How much charge puts ArH¹⁸⁺'s 2pπ level at −50?

An electron in ℝ³ has H = −½Δ − λ(18/r_A + 1/r_B) in atomic units, with A and B fixed 0.4 apart. 2pπ is the lowest level with axial angular momentum 1. We enclose the coupling λ at which its energy is −50.

Bounds are rounded outwards (lower ones down, upper ones up), and the denominator ⟨P·WP⟩ is rounded down. Gaps come from the printed bounds.

Put ξ = (r_A+r_B)/0.4, η = (r_B−r_A)/0.4 and ψ = (x+iy)e^(−2ξ)P(ξ,η), with AB along z. Times 2r_Ar_B, the equation becomes LP = λWP, with W = 7.6ξ + 6.8η ≥ 0.8 and
LP = −(ξ²−1)(P_ξξ − 4P_ξ) − 4ξ(P_ξ − 2P) − (1−η²)(P_ηη − 4P) + 4ηP_η.
L is symmetric for the weight [(ξ²−1)(1−η²)]e^(−4ξ), under which ξ and η are independent, with ⟨ξ⟩ = 31/20, ⟨ξ²⟩ = 51/20, ⟨η²⟩ = 1/5, ⟨η⁴⟩ = 3/35, ⟨η⁶⟩ = 1/21, ⟨η⁸⟩ = 1/33, ⟨η¹⁰⟩ = 3/143 and ⟨η¹²⟩ = 1/65.

λ is the lowest eigenvalue of this problem, and Temple's bound needs a floor ρ under the second. The values of 1/λ are the eigenvalues of the attraction relative to −½Δ + 50. For one charge Z they are (1/10)Z times 1/2 (once), 1/3, 1/4, …, from hydrogen's levels at m = 1. By Weyl's inequality, the sum's second is at most A's second plus B's first. So 1/λ₂ ≤ (9/5)(1/3) + (1/10)(1/2), and ρ = 20/13 will do. Adding the two top ones already gives λ ≥ 20/19.

L acts as
L(1) = 4 + 8ξ − 4η²,
L(η) = 8η + 8ξη − 4η³,
L(η²) = −2 + 14η² + 8ξη² − 4η⁴,
L(η³) = −6η + 22η³ + 8ξη³ − 4η⁵,
L(η⁴) = −12η² + 32η⁴ + 8ξη⁴ − 4η⁶,
so P = 5 + 9η + 9η² + 6η³ + 2η⁴ has LP = 2 + 40ξ + 36η + 72ξη + 82η² + 72ξη² + 96η³ + 48ξη³ + 28η⁴ + 16ξη⁴ − 24η⁵ − 8η⁶ and WP = 38ξ + 34η + 68.4ξη + 61.2η² + 68.4ξη² + 61.2η³ + 45.6ξη³ + 40.8η⁴ + 15.2ξη⁴ + 13.6η⁵.
Then ⟨P·LP⟩/⟨P·WP⟩ ≈ 1358.67/1253.59, the mean, is between 1.0838 and 1.0839, so λ ≤ 1.0839. The residual f = LP − 1.08WP is
2 − 1.04ξ − 0.72η − 1.872ξη + 15.904η² − 1.872ξη² + 29.904η³ − 1.248ξη³ − 16.064η⁴ − 0.416ξη⁴ − 38.688η⁵ − 8η⁶.
Averaged over η, f² is about 16.46 − 12.81ξ + 3.490ξ², and its exact coefficients give ⟨f²⟩ ≤ 5.50. The variance is at most ⟨f²/W⟩/⟨P·WP⟩, and W ≥ 0.8 puts that under 5.50/(0.8×1253.59) ≤ 0.00549. Temple's bound, mean − variance/(ρ − mean), is λ ≥ 1.0838 − 0.00549/(20/13 − 1.0839) ≥ 1.071.

Goerisch's device recovers what W ≥ 0.8 wastes: for any polynomial w, ⟨f²/W⟩ ≤ 2⟨fw⟩ − ⟨Ww²⟩ + ⟨(f−Ww)²⟩/0.8. From 6.88 at w = 0, the best w of degrees (0,1) in ξ and η gives 5.40 (λ ≥ 1.0743), (1,2) gives 4.30 (λ ≥ 1.0762), (1,4) gives 0.936 (λ ≥ 1.0821), (2,6) gives 0.447 (λ ≥ 1.0830) and (4,8) gives 0.431 (λ ≥ 1.0830).

At w = 0, dropping any term but the 5 from 5 + 9η + 9η² + 6η³ + 2η⁴ leaves only λ ≤ 1.23 without 9η, only λ ≤ 1.15 without 9η², [0.41, 1.10] without 6η³ and [1.006, 1.086] without 2η⁴.

Lehmann's method maximizes Temple's bound over all P of given degrees in ξ and η, still with ρ = 20/13. The small w has the same degrees as P, and the large w, which the gap refers to, one more in ξ and two more in η. Each row raises whichever degree turns out to help more.
degrees | λ ≥ (small w) | λ ≥ (large w) | λ ≤ | gap/λ | time
(0,0) | none | 0.453 | 1.325 | 80% | 1 ms
(0,1) | 0.537 | 1.037 | 1.135 | 9.0% | 2 ms
(0,2) | 1.013 | 1.074 | 1.091 | 1.6% | 3 ms
(0,3) | 1.0706 | 1.0814 | 1.0842 | 0.26% | 4 ms
(0,4) | 1.08084 | 1.08311 | 1.08353 | 0.039% | 6 ms
(0,5) | 1.08205 | 1.08332 | 1.08349 | 0.016% | 8 ms
(1,5) | 1.083329 | 1.083418 | 1.083440 | 0.0020% | 30 ms
(1,6) | 1.083368 | 1.083428 | 1.083439 | 0.0010% | 30 ms
(2,6) | 1.0834301 | 1.0834361 | 1.0834375 | 0.00013% | 80 ms

By scaling, charges 18 and 1 at the distance 0.4λ have the energy (−50)/λ². By the virial theorem, distance times energy falls as they part, so ArH¹⁸⁺ at 0.4 has 2pπ above (−50)/1.083436 ≥ −46.15.